Completing the square for a Coulomb-plus-cubic potential in three dimensions

(a) A particle in three dimensions has H = −∇² + V with V = r³/2 − 10/r (ħ²/2m = 1). E₀ is its lowest energy. Bound E₀ from below by factorizing H, and from above by a trial state.
(b) As in (a), with V = 2r³ − 10/r.
(c) As in (a), with V = 4r³ − 10/r.

Bounds are rounded outwards (lower ones down, upper ones up). Gaps, and the percentages by which bounds miss, come from the rounded numbers as printed.

(a) The ground state has no node, so work among radial states. Here ∇²ψ = ψ″ + 2ψ′/r, with weight r².

For real W(r), integrating ‖ψ′ + Wψ‖² by parts gives H = A†A + U, with A = d/dr + W and U = V + div W − W², where div W = W′ + 2W/r (it is enough to treat ψ that vanish near r = 0). As A†A ≥ 0, E₀ ≥ inf U, and a number lies under U if the difference can be written with no negative term.

With W = br + a, U = r³/2 − b²r² − 2abr + 3b − a² + (2a − 10)/r, and inf U is largest near a = 5.00 and b = 0.0135. For W = r/50 + 5,
  div W = 3/50 + 10/r and W² = r²/2500 + r/5 + 25
  U = r³/2 − r²/2500 − r/5 − 1247/50
  U + 2499/100 = r³/2 − r²/2500 − r/5 + 1/20 = (1/2)r(r − 2/5)² + (49/125)(r − 5/14)² + 19r²/2500 ≥ 0
so E₀ ≥ −2499/100 = −24.99.

Upper bound. The mean energy of any trial state is at least E₀. The state ψ = e^(−ar) has ⟨rⁿ⁺¹⟩/⟨rⁿ⟩ = (n + 3)/(2a), and kinetic energy a². So ⟨H⟩ = a² + 15/(4a³) − 10a, which has a minimum near a = 5.01, and a = 5 gives E₀ ≤ 25 + 3/100 − 50 = −2497/100 = −24.97.

So −24.9900 ≤ E₀ ≤ −24.9700, a gap of 0.080% of the kinetic energy (25.1). Numerically (uncertified) E₀ ≈ −24.97021. On the same scale the lower bound misses it by 0.079%, and the upper by 0.00084%. In the numerical state, ⟨A†A⟩ makes up under 1% of E₀ + 2499/100 and ⟨U + 2499/100⟩ the rest.

(b) With W = br + a, U = 2r³ − b²r² − 2abr + 3b − a² + (2a − 10)/r, and inf U is largest near a = 5.00 and b = 0.0534. For W = r/20 + 5,
  div W = 3/20 + 10/r and W² = r²/400 + r/2 + 25
  U = 2r³ − r²/400 − r/2 − 497/20
  U + 499/20 = 2r³ − r²/400 − r/2 + 1/10 = 2r(r − 1/4)² + (125/128)(r − 8/25)² + 67r²/3200 ≥ 0
so E₀ ≥ −499/20 = −24.95.

Upper bound. Take ψ = (1 − 9r/20)φ with φ = e^(−9r/2), so that ψ′/φ = 81r/40 − 99/20. Averaging over the normalized φ², ⟨rⁿ⁺¹⟩/⟨rⁿ⟩ = (n + 3)/9, so ⟨1/r⟩ = 9/2, ⟨r⟩ = 1/3, ⟨r²⟩ = 4/27, ⟨r³⟩ = 20/243, ⟨r⁴⟩ = 40/729 and ⟨r⁵⟩ = 280/6561. Then
  norm = ⟨81r²/400 − 9r/10 + 1⟩ = 3/100 − 3/10 + 1 = 73/100
  kinetic = ⟨6561r²/1600 − 8019r/400 + 9801/400⟩ = 243/400 − 2673/400 + 9801/400 = 7371/400
  potential = ⟨81r⁵/200 − 9r⁴/5 + 2r³ − 81r/40 + 9 − 10/r⟩ = 7/405 − 8/81 + 40/243 − 27/40 + 9 − 45 = −355673/9720
and E₀ ≤ (7371/400 − 355673/9720)/(73/100) < −24.8827.

So −24.9500 ≤ E₀ ≤ −24.8827, a gap of 0.27% of the kinetic energy (25.3). Numerically (uncertified) E₀ ≈ −24.88307. On the same scale the lower bound misses it by 0.26%, and the upper by 0.0015%. In the numerical state, ⟨A†A⟩ makes up 2% of E₀ + 499/20 and ⟨U + 499/20⟩ the other 98%.

(c) With W = a, U = 4r³ − a² + (2a − 10)/r, and inf U is largest near a = 5.01. For W = 201/40,
  div W = 201/(20r) and W² = 40401/1600
  U = 4r³ − 40401/1600 + 1/(20r)
  r(U + 40001/1600) = 4r⁴ − r/4 + 1/20 = (r − 1/4)²(4r² + 2r + 3/4) + 1/320 ≥ 0
so E₀ ≥ −40001/1600 > −25.0007.

With W = br + a, U = 4r³ − b²r² − 2abr + 3b − a² + (2a − 10)/r, and inf U is largest near a = 5.00 and b = 0.106. For W = r/8 + 5,
  div W = 3/8 + 10/r and W² = r²/64 + 5r/4 + 25
  U = 4r³ − r²/64 − 5r/4 − 197/8
  U + 1345/54 = 4r³ − r²/64 − 5r/4 + 61/216 = (r − 1/3)²(4r + 61/24) + 7r²/64 ≥ 0
so E₀ ≥ −1345/54 > −24.9075.

Upper bound. The state ψ = e^(−ar) has ⟨rⁿ⁺¹⟩/⟨rⁿ⟩ = (n + 3)/(2a), and kinetic energy a². So ⟨H⟩ = a² + 30/a³ − 10a, which has a minimum near a = 5.07, and a = 51/10 gives E₀ ≤ 2601/100 + 10000/44217 − 51 < −24.7638.

A more flexible state does better. Take ψ = (1 − r/2)φ with φ = e^(−9r/2), so that ψ′/φ = 9r/4 − 5. Averaging over the normalized φ², ⟨rⁿ⁺¹⟩/⟨rⁿ⟩ = (n + 3)/9, so ⟨1/r⟩ = 9/2, ⟨r⟩ = 1/3, ⟨r²⟩ = 4/27, ⟨r³⟩ = 20/243, ⟨r⁴⟩ = 40/729 and ⟨r⁵⟩ = 280/6561. Then
  norm = ⟨r²/4 − r + 1⟩ = 1/27 − 1/3 + 1 = 19/27
  kinetic = ⟨81r²/16 − 45r/2 + 25⟩ = 3/4 − 15/2 + 25 = 73/4
  potential = ⟨r⁵ − 4r⁴ + 4r³ − 5r/2 + 10 − 10/r⟩ = 280/6561 − 160/729 + 80/243 − 5/6 + 10 − 45 = −468205/13122
and E₀ ≤ (73/4 − 468205/13122)/(19/27) < −24.7702.

So −24.9075 ≤ E₀ ≤ −24.7702, a gap of 0.54% of the kinetic energy (25.6). Numerically (uncertified) E₀ ≈ −24.77130. On the same scale the lower bounds −25.0007 and −24.9075 miss it by 0.90% and 0.53%, and the upper bounds −24.7638 and −24.7702 by 0.029% and 0.0043%. In the numerical state, and for the last W, ⟨A†A⟩ makes up 3% of E₀ + 1345/54 and ⟨U + 1345/54⟩ the other 97%.